Electrons at fillings 2/9, 3/8 and 3/5 of graphene's N = 3 Landau level, with Rytova–Keldysh screening

Spin-polarized electrons on the infinite plane are confined to graphene's N = 3 Landau level, with ν particles per flux quantum. Lengths are in magnetic lengths ℓ, and energies in e²/ℓ. The sheet is polarizable, with screening length 6. The pair potential is v(r) = ∫₀^∞ exp(−z) dz/√(r² + 36z²), with transform v̂(k) = 2π/(k(1 + 6k)). The level's form factor is F = 1 − (5/4)x + (1/4)x² − (1/96)x³, with x = k². We bound ε, the least interaction energy per particle less the uniform mean field, in this projected model.

Bounds are rounded outwards: lower ones and their terms down, and upper ones (the trial states' energies) up. Gaps and percentages come from the printed numbers.

The guiding centres Rⱼ have a structure factor s = ⟨|Σⱼ exp(ik·Rⱼ)|²⟩/N ≥ 0, averaged over angles and without the mean density's peak. Write x = k² and [f] = ∫s f exp(−x/2) dx. A particle has on average aₘ = 2ν − 2(−1)ᵐ + [Lₘ] ≥ 0 partners of relative angular momentum m, with Laguerre's Lₘ(x). The statistics make aₘ = 0 for even m. Pairs of holes can't be negative in number either, so aₘ ≥ 8 − 4/ν for odd m. With U = (1 − (5/4)x + (1/4)x² − (1/96)x³)² v̂/(4π), ε = ε₀ + [U]/2, where ε₀ = −½∫U exp(−x/2) dx = −0.112421, rounded down. Since s ≥ 0, any W ≤ U has [W] ≤ [U]. A certificate is a W whose moment the constraints bound from below. Interval arithmetic proves each inequality for all x > 0.

Those are the pair constraints. For three-fermion operators O, ⟨O†O + OO†⟩ ≥ 0 gives matrix conditions on the same unknowns. T2 is for a pair with odd m and a hole with angular momentum j about it, up to some m + j. Its diagonal is aₘ/4 + [ψ] ≥ 1, where ψ = 2(i!/(i + l)!) xˡ Lᵢ⁽ˡ⁾(x)² exp(−x/2), i = min(m, j) and l = |m − j|. T1 is for three particles, up to some total angular momentum, and starts with 3a₁ + a₃ ≥ 16 − 16/(3ν).

ν = 2/9.
W = 0.0054L₀ + 0.00159L₂ + 0.00181L₃ + 0.00284L₄ + 0.00266L₅ + 0.00148L₆ + 0.00047L₇ = 0.01625 − 0.04544x + 0.08273x²/2 − 0.08582x³/6 + 0.05479x⁴/24 − 0.02141x⁵/120 + 0.00477x⁶/720 − 0.00047x⁷/5040 ≤ U

x | 0.5 | 1 | 2 | 4.4 | 7 | 10.2 | 15
U | 0.02566 | 0.00001 | 0.01268 | 0.00526 | 0.00963 | 0.07980 | 0.05955
W | 0.00222 | −0.00002 | 0.00763 | 0.00524 | 0.00427 | 0.07958 | −0.01490

So [W] = 0.01274 − 0.0325ν + 0.00181a₃ + 0.00266a₅ + 0.00047a₇, and ε ≥ −0.11243 + 0.00275 = −0.10968.

ν = 3/8. Use T2 for m = 3 and j = 2, with ψ = (2/3)x(3 − 3x + (1/2)x²)² exp(−x/2). The optimum with pair constraints alone violates it, with a₃/4 + [ψ] = 0.877.
W = 0.002389L₀ + 0.000359L₂ + 0.00145L₃ + 0.001603L₄ + 0.001064L₅ + 0.000469L₆ + 0.000055L₇ + 0.003216ψ = 0.007389 − 0.019999x + 0.033157x²/2 − 0.029807x³/6 + 0.015883x⁴/24 − 0.005033x⁵/120 + 0.000854x⁶/720 − 0.000055x⁷/5040 + 0.003216ψ ≤ U

x | 0.5 | 1 | 2 | 4 | 5.5 | 8.1 | 15
U | 0.02566 | 0.00001 | 0.01268 | 0.00855 | 0.00003 | 0.02948 | 0.05955
W | 0.00316 | −0.00005 | 0.00486 | 0.00702 | 0.00003 | 0.02946 | 0.05930

So [W] = 0.007718 − 0.014778ν + 0.000646a₃ + 0.001064a₅ + 0.000055a₇ + 0.003216(a₃/4 + [ψ] − 1), and ε ≥ −0.11243 + 0.00108 = −0.11135.

ν = 3/5.
W = 0.00163L₀ + 0.00091L₂ + 0.00085L₄ + 0.00105L₅ + 0.00058L₆ + 0.0001L₇ = 0.00512 − 0.01465x + 0.02731x²/2 − 0.029x³/6 + 0.0183x⁴/24 − 0.00663x⁵/120 + 0.00128x⁶/720 − 0.0001x⁷/5040 ≤ U

x | 0.5 | 1 | 2 | 4 | 6.2 | 13.2
U | 0.02566 | 0.00001 | 0.01268 | 0.00855 | 0.00179 | 0.1016
W | 0.00065 | 7×10⁻⁷ | 0.00232 | 0.00125 | 0.00179 | 0.1012

So [W] ≥ 0.001029 + 0.00105(a₅ − 4/3) + 0.0001(a₇ − 4/3), and ε ≥ −0.112421 + 0.000514 = −0.111907.

Upper bounds come from Hartree–Fock states. Uniform occupation gives νε₀, and each density wave adds its direct energy less its exchange.

State | ν = 2/9 | ν = 3/8 | ν = 3/5
uniform occupation | −0.0249 | −0.0421 | −0.06745
stripes | −0.0982 (period 6.8) | −0.1036 (period 6.7) | −0.10692 (period 6.7)
triangular Wigner crystal | −0.1020 | −0.1021 | −0.10587 (of holes)
triangular crystal of 2-particle bubbles | −0.1042 | −0.1045 | −0.10706 (of holes)
triangular crystal of 3-particle bubbles | −0.0972 | −0.1060 | −0.10826 (of holes)
triangular crystal of 4-particle bubbles | −0.0848 | −0.1041 | −0.10748 (of holes)
triangular crystal of 5-particle bubbles | – | −0.0999 | −0.10535 (of holes)

Optimized lower bounds follow, first from the pair constraints up to a given m, and last with one group of them left out.

Constraints | ν = 2/9 | ν = 3/8 | ν = 3/5 | Time
s ≥ 0 alone | −0.1125 | −0.1125 | −0.11243 | –
m ≤ 1 | −0.1125 | −0.1125 | −0.11243 | 0.2 s
m ≤ 3 | −0.1125 | −0.1125 | −0.11243 | 0.2 s
m ≤ 5 | −0.1117 | −0.1122 | −0.11225 | 0.1 s
m ≤ 7 | −0.1097 | −0.1115 | −0.11190 | 0.2 s
m ≤ 11 | −0.1093 | −0.1115 | −0.11184 | 0.3 s
m ≤ 15 | −0.1093 | −0.1115 | −0.11183 | 0.3 s
m ≤ 19 | −0.1093 | −0.1115 | −0.11183 | 0.3 s
pairs and T1 to 15 | −0.1093 | −0.1111 | −0.11143 | 0.4 s
pairs and T2 to 4 | −0.1093 | −0.1113 | −0.11177 | 0.3 s
pairs and T2 to 10 | −0.1091 | −0.1103 | −0.11105 | 0.5 s
pairs and T1 to 15 and T2 to 16 | −0.1090 | −0.1102 | −0.11094 | 1.8 s
m ≤ 19 without the statistics' zeros | −0.1093 | −0.1115 | −0.11189 | –
m ≤ 19 without aₘ ≥ 0 | −0.1124 | −0.1124 | −0.11183 | –
m ≤ 19 without hole pairs | – | – | −0.11239 | –

With gaps relative to the best trial state's gain over uniform occupation:
At ν = 2/9, −0.1090 ≤ ε ≤ −0.1042 (6.1%); T1 and T2 close 5.9% of the gap that pairs leave.
At ν = 3/8, −0.1102 ≤ ε ≤ −0.1060 (6.6%); T1 and T2 close 24% of the gap that pairs leave.
At ν = 3/5, −0.11094 ≤ ε ≤ −0.10826 (6.6%); T1 and T2 close 25% of the gap that pairs leave.

The first amplitudes at the relaxations' optima are uncertified, and 0 means under 0.0005.

m | 1 | 3 | 5 | 7
pseudopotential Vₘ | 0.188 | 0.170 | 0.154 | 0.139
ν = 2/9: aₘ with pair constraints | 0.68 | 0 | 0 | 0
with T1 and T2 | 0.67 | 0 | 0 | 0
in the best trial state | 1.00 | 0.01 | 0.12 | 0.41
ν = 3/8: aₘ with pair constraints | 1.89 | 0.13 | 0 | 0.98
with T1 and T2 | 1.54 | 0.58 | 0.27 | 1.72
in the best trial state | 1.52 | 0.75 | 0.79 | 1.30
ν = 3/5: aₘ with pair constraints | 2.64 | 1.58 | 1.33 | 2.20
with T1 and T2 | 2.43 | 1.81 | 1.61 | 2.54
in the best trial state | 2.36 | 1.91 | 2.00 | 2.33